A one-dimensional complex A₅B with contact forces

The real line holds five bosons A of mass 1 and charge −1 and one particle B of mass 5 and charge 6. H = Σpᵢ²/2mᵢ + Σgᵢⱼδ(xᵢ − xⱼ) over 15 pairs (ħ = 1), with the charges' products g(AA) = 1 and g(AB) = −6. Is A₅B stable, and where is the bottom E of its spectrum?

Decimal bounds, including those on the margin of stability, are rounded outwards (lower ones down, upper ones up). Percentages come from the printed bounds.

A pair of reduced mass μ has the cusp exp(−κ|x|), with κ = −μg: κ(AA) = −1 × 1/2 = −1/2 and κ(AB) = 6 × 5/6 = 5. So AB is bound at −½ × 5 × 6 = −15.

Hall–Post: the internal kinetic energy is the sum of the pairs' relative ones with weights (mᵢ + mⱼ)/10, and each weight divides that pair's energy. Dropping the AA repulsion leaves E ≥ −5 × 15/(3/5) = −125.

Barta: E is at least the least Hψ/ψ of any positive ψ. The product ψ of the 15 cusps cancels every δ, and decays in each gap at the rate a = Σκ of the pairs spanning it. With vᵢ = −∂ᵢ ln ψ/mᵢ, the three orderings up to reflection have
ordering | a | v | Hψ/ψ = −Σ½mv² | probability
AAAAAB | 3, 7, 12, 18, 25 | −3, −4, −5, −6, −7, 5 | −9/2 − 8 − 25/2 − 18 − 49/2 − 125/2 = −130 | 21/646
AAAABA | 3, 7, 12, 18, 3 | −3, −4, −5, −6, 3, 3 | −9/2 − 8 − 25/2 − 18 − 45/2 − 9/2 = −70 | 175/646
AAABAA | 3, 7, 12, 7, 3 | −3, −4, −5, 1, 4, 3 | −9/2 − 8 − 25/2 − 5/2 − 8 − 9/2 = −40 | 225/323
The least value, in AAAAAB, proves E ≥ −130. The probabilities go as 1/Πa, and averaging gives E ≤ −970/19 ≤ −51.0526.

The v need not be a gradient. Squaring ∂ᵢ + mᵢvᵢ proves E ≥ −max Σ½mv² whenever the separation speeds of two neighbours, before and after their exchange, add up to at least −2g: −2 for AA and 12 for AB. The optimum rounds to this, with v reversed and negated in mirror images.
ordering | v | Σ½mv²
AAAAAB | −1.18, −2.18, −3.18, −4.18, −5.18, 3.17 | 55.40325
AAAABA | −2.27, −3.27, −4.27, −5.27, 1.91, 5.56 | 55.50285
AAABAA | −3.36, −4.36, −5.36, 0.64, 5.46, 4.46 | 55.39
In AAABAA, for instance, AA has 2 × (−1) = −2, AB has 6 + 6 = 12 with AABAAA and BA has 4.82 + 7.18 = 12 with AAAABA. Hence E ≥ −55.50285.

For an upper bound, let the rate in a gap depend freely on the two groups that it separates: a = 3.7 for A–A₄B, 21.5 for B–A₅, 8 for A₂–A₃B, 17.1 for AB–A₄ and 12.6 for A₃–A₂B.
ordering | probability | v | Σ½mv² | contacts Σga
AAAAAB | 0.0520 | −3.7, −4.3, −4.6, −4.5, −4.4, 4.3 | 92.70 | 3.7 + 8 + 12.6 + 17.1 − 129 = −87.6
AAAABA | 0.3022 | −3.7, −4.3, −4.6, −4.5, 2.68, 3.7 | 61.60 | 3.7 + 8 + 12.6 − 102.6 − 22.2 = −100.5
AAABAA | 0.6458 | −3.7, −4.3, −4.6, 0.92, 4.3, 3.7 | 44.88 | 3.7 + 8 − 75.6 − 48 + 3.7 = −108.2
The unrounded entries give E ≤ −52.3875, and sums of 3, 8 and 24 such functions, which lack in–out correlation between identical particles, give −52.4472, −52.5500 and −52.6004 (0.79 s).

Against E ≤ −52.6004, relative gaps are 138% for Hall–Post, 147% for Barta and 5.4% for the unrounded v, whose bound is −55.4309 (10 ms). Dropping the AA repulsion lowers that to −76.756. Uncertified, the optimum's multipliers (and the trial state) give probability 0.530 (0.635) to AAABAA, 0.348 (0.308) to AAAABA and 0.122 (0.057) to AAAAAB, while ⟨δ⟩ is 1.70 (1.95) for AA and 4.26 (4.16) for AB.

The same bound on the fragments gives thresholds of at least −47.9135 for A + A₄B, at least −38.7947 for A₂ + A₃B, at least −27.8818 for A₃ + A₂B, −15 for AB + A₄ and 0 for B + A₅. So A₅B is stable, by at least 4.6869, or about 8.9% of |E|.